Temple and Schur bounds for V₄ as a centred triangle

Sites 1, 3, 4 are V³⁺ (s = 1); site 2 is V⁴⁺ (s = 1/2). H = Σ J Sᵢ·Sⱼ over 6 bonds (model values, cm⁻¹):
J = 60 on 2–3, 2–4
J = 40 on 1–2
J = 20 on 3–4
J = −10 on 1–3, 1–4
Bound E(S), the lowest energy of total spin S, and find the ground state's spin.

Bounds are rounded outwards (lower ones down, upper ones up), and the squared elements w and the terms of Schur's sum are rounded up. Errors and differences come from the printed numbers.

With S(…) summing spins, H is H₀ = 20 S₃·S₄ − 10 S₁·S(3,4) + 60 S(1,3,4)·S₂ plus V = −20 S₁·S₂. If S(3,4) and S(1,3,4) have spins a and b, H₀ has Kambe's levels ε = 15 a(a+1) − 35 b(b+1) + 30 S(S+1) − 52.5. Also −20 S₁·S₂ ≥ −20×1×(1/2) = −10.

By Weyl, a sector's nth level is at least its nth ε − 10; ρ is this bound for n = 2. Its first Kambe state has ⟨H⟩ = η ≥ E, where each bond of V adds J × projection factors × the dot product of the groups it joins. V's squared elements w to other states follow from 6j symbols, and only nonzero ones are listed. Temple gives E ≥ η − Σw/(ρ − η) if η < ρ. The Schur complement gives E ≥ L if L < ρ and Σ w/(ε − 10 − L) ≤ η − L.

S = 5/2, 3 multiplets: (a, b) = (2, 3) at ε = −120, (1, 2) at 30, (2, 2) at 90.
  η = −120 − 20×(1/3)×(−2) = −320/3, between −106.6667 and −106.6666, and ρ = 20.
  To (2, 2) at 90: w = 20²×7/18 < 155.6
  Temple: E ≥ −106.6667 − 155.6/126.6666 ≥ −107.896.
  Schur: L = −107.497 works, as 155.6/187.497 ≤ 0.8299 ≤ 0.8303.

S = 3/2, 5 multiplets: (a, b) = (1, 2) at ε = −120, (2, 2) at −60, (0, 1) at −10, (1, 1) at 20, …
  η = −120 − 20×(1/2)×(−3/2) = −105, and ρ = −70.
  To (1, 1) at 20: w = 20²×5/16 = 125
  Temple: E ≥ −105 − 125/35 ≥ −108.572.
  Schur: L = −106.077 works, as 125/116.077 ≤ 1.0769 ≤ 1.077.

S = 1/2, 4 multiplets: (a, b) = (0, 1) at ε = −100, (1, 1) at −70, (2, 1) at −10, (1, 0) at 0.
  η = −100 − 20×(−1) = −80, and ρ = −80.
  Every w vanishes, so E = η.

Diagonalization certifies −107.4680 ≤ E(5/2) ≤ −107.4679. Errors from that upper end, relative to η − E ≈ −106.6666 + 107.4679 = 0.8013, with Schur and Ritz keeping the lowest Kambe states exactly:
  Weyl: ≥ −130 (2812%)
  Temple: ≥ −107.896 (53%)
  1 to 2 states: ≥ −107.497 (3.6%), ≤ −106.6666 (100%)
Second-order perturbation theory, −106.6666 − 155.6/210 ≈ −107.408, is too high by 7.5% of η − E.

For other spins Weyl gives E(7/2) ≥ 80 from (2, 3). So S = 5/2 is lowest, by between −106.077 + 107.4679 = 1.3909 and −105 + 107.468 = 2.468 cm⁻¹.